E⊗e Jahn–Teller model: sixth level of a sector

A doublet (σz = ±1, σ₊ = σ₋† = |↑⟩⟨↓|) couples to the two circular components a and b of an untruncated vibration. In units of a's quantum,
H = a†a + b†b + 0.6(aσ₊ + a†σ₋) + 0.6(b†σ₊ + bσ₋).
Enclose the sixth-lowest eigenvalue E among the states that H connects to |0,0,↓⟩ (no quanta in a, none in b).

Bounds are rounded outwards (lower ones down, upper ones up). Gaps come from the printed numbers.

aσ₊ annihilates |0,0,↓⟩, and b†σ₊ and a†σ₋ alternately generate |0,0,↓⟩, |0,1,↑⟩, |1,1,↓⟩, |1,2,↑⟩, |2,2,↓⟩, …. In this chain d(n) = ⟨n|H|n⟩ and β(n) = ⟨n−1|H|n⟩², counting sites from 0.
|j,j,↓⟩: d(2j) = j + j = 2j, β(2j) = 0.36j.
|j,j+1,↑⟩: d(2j+1) = j + (j+1) = 2j + 1, β(2j+1) = 0.36(j+1).
Thus d = 0, 1, 2, 3, 4, 5, 6, 7, … and β = 0, 0.36, 0.36, 0.72, 0.72, 1.08, 1.08, 1.44, ….

For any weight q > 0, a link can lower the energy by at most qψ(n)² + (β/q)ψ(n−1)², by a completed square. So H ≥ diag R, with R(n) = d(n) − q(n) − β(n+1)/q(n+1) and q(0) = 0. For the tail, q(2j) = 0.5j and q(2j+1) = 0.32(j+1) give
R(2j) = 2j − 0.5j − 1.125 = 1.5j − 1.125,
R(2j+1) = 2j + 1 − 0.32(j+1) − 0.72 = 1.68j − 0.04.
Beyond site 11, R(n) ≥ R(12) = 7.875 ≥ x = 4.809, so there the pivots of H − x, eliminated inwards by p(n) = d(n) − x − β(n+1)/p(n+1), are at least q(n). From q(12) = 3, rounding down:
p(11): 6.191 − 2.16/3 → 5.471
p(10): 5.191 − 2.16/5.471 → 4.796
p(9): 4.191 − 1.8/4.796 → 3.815
p(8): 3.191 − 1.8/3.815 → 2.719
p(7): 2.191 − 1.44/2.719 → 1.661
p(6): 1.191 − 1.44/1.661 → 0.324
p(5): 0.191 − 1.08/0.324 → −3.143
p(4): −0.809 + 1.08/3.143 → −0.466
p(3): −1.809 + 0.72/0.466 → −0.264
p(2): −2.809 + 0.72/0.264 → −0.082
p(1): −3.809 + 0.36/0.082 → 0.581
p(0): −4.809 − 0.36/0.581 → −5.429
With five negative pivots, Sylvester's law of inertia allows at most five levels below x, so E ≥ 4.809.

Cutting the chain after site 11 can only raise each level (Ritz). At x = 4.811, rounding up:
p(11): 6.189 → 6.189
p(10): 5.189 − 2.16/6.189 → 4.84
p(9): 4.189 − 1.8/4.84 → 3.818
p(8): 3.189 − 1.8/3.818 → 2.718
p(7): 2.189 − 1.44/2.718 → 1.66
p(6): 1.189 − 1.44/1.66 → 0.322
p(5): 0.189 − 1.08/0.322 → −3.165
p(4): −0.811 + 1.08/3.165 → −0.469
p(3): −1.811 + 0.72/0.469 → −0.275
p(2): −2.811 + 0.72/0.275 → −0.192
p(1): −3.811 + 0.36/0.192 → −1.936
p(0): −4.811 + 0.36/1.936 → −4.625
Six are negative, so E < 4.811.

Likewise, with more digits and enough sites to converge, for levels 1 to 7:
level | uncoupled | lower | upper
1 | 0 | −0.3151 | −0.3150
2 | 1 | 0.8968 | 0.8969
3 | 2 | 1.7734 | 1.7735
4 | 3 | 2.8393 | 2.8394
5 | 4 | 3.8183 | 3.8184
6 | 5 | 4.8094 | 4.8095
7 | 6 | 5.8384 | 5.8385
Levels 2 and 3 stay at least 0.876 apart.

Levels 5 to 7 have the mean spacing D ≈ 1.01. Each row is a separate certificate, whose pivots keep more digits than the worked ones.
last site kept | lower (pivots) | upper (chain cut there) | gap/D | time
5 | 3.37 (tail) | 5.75 | 2.4 | 3 ms
6 | 4.69 | 5.15 | 0.46 | 4 ms
8 | 4.778 | 4.824 | 0.046 | 6 ms
9 | 4.8077 | 4.8109 | 0.0032 | 4 ms
11 | 4.809446 | 4.809462 | 1.6e-5 | 4 ms
13 | 4.809455201 | 4.809455230 | 2.9e-8 | 7 ms
(tail): set by the least R further out.

The uncertified eigenvector's largest weights are 34% on |3,3,↓⟩, 30% on |2,2,↓⟩ and 18% on |3,4,↑⟩, with ⟨a†a⟩ ≈ 2.50, ⟨b†b⟩ ≈ 2.81 and ⟨σz⟩ ≈ −0.383.